Two protons and five neutrons in the 0g9/2 shell with pairing and a hexadecapole force: bounds on the lowest I = 17/2, T = 3/2 level

Two protons and five neutrons occupy one j = 9/2 orbit, a finite basis of 20 states, as in the simplest model of ⁸⁷Mo on a ⁸⁰Zr core. In MeV,
H = −2 n₀ − 0.6 n₁ − 0.02 n₂ + 0.4 n₃ + 0.41 n₄ + 0.02 n₅ − 0.38 n₆ − 0.26 n₇ + 0.43 n₈ − 0.13 n₉,
where n_J counts the pairs of angular momentum J = 0, …, 9 (isospin 1 for even J, 0 for odd). The pair energies are those of a hexadecapole–hexadecapole attraction, rounded, with a further 1 MeV of attraction for J = 0. Bound E, the lowest of the 49 levels with total spin I = 17/2 and isospin T = 3/2.

Bounds are rounded outwards (lower ones down, upper ones up), and the certificate's collected terms down. Gaps and percentages come from the printed numbers.

⟨H⟩ depends only on the mean n_J ≥ 0, so minimizing it under any conditions that every state obeys bounds E from below. There are 7·6/2 = 21 pairs, so E ≥ 21·(−2) = −42. Written as a sum over pairs, T² fixes Y = n₀ + n₂ + n₄ + n₆ + n₈ at T(T + 1)/2 + 3·7·5/8 = 15. Likewise I² fixes X = 2 n₁ + 6 n₂ + 12 n₃ + 20 n₄ + 30 n₅ + 42 n₆ + 56 n₇ + 72 n₈ + 90 n₉ at I(I + 1) + 7·5·j(j + 1) = 323/4 + 3465/4 = 947. These sum rules give −17.05, at n₀ = 673/72, n₈ = 407/72 and n₉ = 6.

The square of the rank-k multipole operator (k = 2, …, 9) can't be negative. Recoupled into pairs, it is G_k = 7 + 2 Σ R_k(J) n_J ≥ 0, with R_k(J) = −10(−1)^J{9/2 9/2 J; 9/2 9/2 k} (a 6j symbol). The isovector one (k ≥ 1) is G′_k = 21 + 2 (Σ_(J even) − 3 Σ_(J odd)) R_k(J) n_J ≥ 0. The SO(5) quasi-spin Casimir gives n₀ = [(7 − v)(19 − v)/4 + t(t + 1) − 15/4]/10 at seniority v and reduced isospin t. State counting allows (v, t) = (3, 3/2), (3, 1/2), (5, 5/2), (5, 3/2), (5, 1/2) and (7, 3/2), with n₀ = 8/5, 13/10, 6/5, 7/10, 2/5 and 0, so n₀ ≤ 8/5.

Of these 18 inequalities the minimum violates eight. Each step imposes the violated one that raises the bound most. Only the closest runners-up are named, and bounds come from the unrounded minima.
1. G₇ = 7 − (43758 n₀ − 5746 n₁ − 21216 n₂ + 11424 n₃ + 11288 n₄ − 19176 n₅ + 12597 n₆ − 4603 n₇ + 927 n₈ − 81 n₉)/21879 is −11.9 there. Imposing G₇ ≥ 0 gives E ≥ −9.50, at n₀ ≈ 5.46, n₂ ≈ 4.24, n₈ ≈ 5.30 and n₉ = 6. In its place, n₀ ≤ 8/5 would give −9.91, G₅ (which was −14) would give −12.17 and G₉ (which was −12) would give −13.15.
2. G′₁ = 21 − (198 n₀ − 570 n₁ + 174 n₂ − 450 n₃ + 118 n₄ − 234 n₅ + 30 n₆ + 78 n₇ − 90 n₈ + 486 n₉)/99 is −22.0 there. Imposing G′₁ ≥ 0 gives E ≥ −8.30, at n₀ ≈ 5.04, n₂ ≈ 2.63, n₇ ≈ 4.01, n₈ ≈ 7.33 and n₉ ≈ 1.99. In its place, n₀ ≤ 8/5 would give −8.59, G₉ (which was −8.5) would give −8.98 and G₅ (which was −3.5) would give −9.37.
3. Imposing n₀ ≤ 8/5 gives E ≥ −8.05, at n₀ = 8/5, n₂ ≈ 1.562, n₆ ≈ 10.617, n₇ ≈ 4.006, n₈ ≈ 1.221 and n₉ ≈ 1.994. In its place, G₃ (which was −13) would give −8.11.
4. G₂ = 7 + (66 n₀ + 58 n₁ + 43 n₂ + 23 n₃ + n₄ − 19 n₅ − 32 n₆ − 32 n₇ − 12 n₈ + 36 n₉)/33 is −0.21 there. Imposing G₂ ≥ 0 gives E ≥ −8.05, at n₀ = 8/5, n₁ ≈ 0.03331, n₂ ≈ 1.566, n₆ ≈ 10.608, n₇ ≈ 3.919, n₈ ≈ 1.226 and n₉ ≈ 2.047.
Now all 18 hold. For a certificate, subtract the conditions with rounded multipliers, collect terms, and give all 21 pairs the lowest coefficient:
H ≥ H − 0.602 G₇ − 0.05589 G′₁ − 0.09891 (8/5 − n₀) − 0.005439 G₂ − 0.5212 (Y − 15) − 0.01393 (X − 947)
≥ 15.4256 − 1.1174 n₀ − 1.1174 n₁ − 1.1174 n₂ + 0.2893 n₃ − 0.0128 n₄ − 1.0545 n₅ − 1.1175 n₆ − 1.1175 n₇ − 1.1175 n₈ − 1.1175 n₉
≥ 15.4256 − 21·1.1175 ≥ −8.05.
Leaving out one group at a time, the linear program falls to −9.82 without the odd-rank G_k, to −8.54 without the G′_k, to −8.11 without seniority and by just 0.001 (before rounding) without the even-rank G_k.

Trial states in this sector bound E from above. One of greatest G₂, with n_J ≈ 0.82, 0.65, 2.88, 0.90, 3.05, 0.64, 2.62, 0.61, 5.62, 3.21, gives E ≤ 0.38. The best I = 17/2, T = 3/2 vector in 297 determinants (40 ms), with n_J ≈ 1.18, 0.45, 1.62, 0.39, 1.64, 1.19, 6.59, 1.64, 3.96, 2.32, gives E ≤ −3.34. The best vector's excess of 4.71 MeV over −8.05 comes from the certificate's terms (multiplier times value in the unrounded state), led by 1.1047·1.64 for n₄ (38%), 0.602·2.70 for G₇ (35%), 0.05589·9.93 for G′₁ (12%) and 1.4068·0.392 for n₃ (12%).

For O of the form a†a†a† (T1) or a†a†a (T2), the three-body terms of O†O + OO† ≥ 0 cancel, which leaves 49 matrix conditions on the n_J, of size ≤ 10. Step 4 violates 18, above all T2 at rank 7/2 and isospin 1/2. That one implies 33 n₀ + 190 n₁ + 49 n₂ + 12 n₃ + 32 n₄ + 44 n₅ − 27 n₆ − 22 n₇ + 3 n₈ + 33 n₉ ≥ 0, where step 4 has −166, and this cut alone gives −8.03. With all 49, a minimum (uncertified) has n_J ≈ 1.60, 0.46, 1.61, 0.00, 0.52, 0.78, 8.60, 2.32, 2.67, 2.43.
conditions | E ≥ | gap | time
sum rules | −17.05 | 334% | <1 ms
linear program | −8.05 | 115% | 2 ms
+ T1 | −8.02 | 114% | 30 ms
+ T2 | −6.32 | 73% | 60 ms
Gaps to the upper bound are shares of the 4.10 MeV of binding below 0.76, the mean energy of all T = 3/2 states. So −6.32 ≤ E ≤ −3.34 MeV, with the lower bound from the T2 row, whose own certificate isn't printed.

Adding ⟨H⟩ ≤ −3.34 and extremizing each n_J encloses its mean in the true lowest state.
J | linear program | + T1, T2
0 | 0.00 to 1.60 | 0.23 to 1.60
1 | 0.00 to 3.15 | 0.00 to 1.84
2 | 0.00 to 4.90 | 0.54 to 3.17
3 | 0.00 to 2.79 | 0.00 to 1.69
4 | 0.00 to 4.24 | 0.25 to 3.40
5 | 0.00 to 3.91 | 0.00 to 2.38
6 | 3.53 to 12.03 | 4.20 to 9.42
7 | 0.00 to 5.71 | 0.12 to 4.11
8 | 0.00 to 6.51 | 1.68 to 5.57
9 | 0.00 to 4.46 | 0.95 to 3.62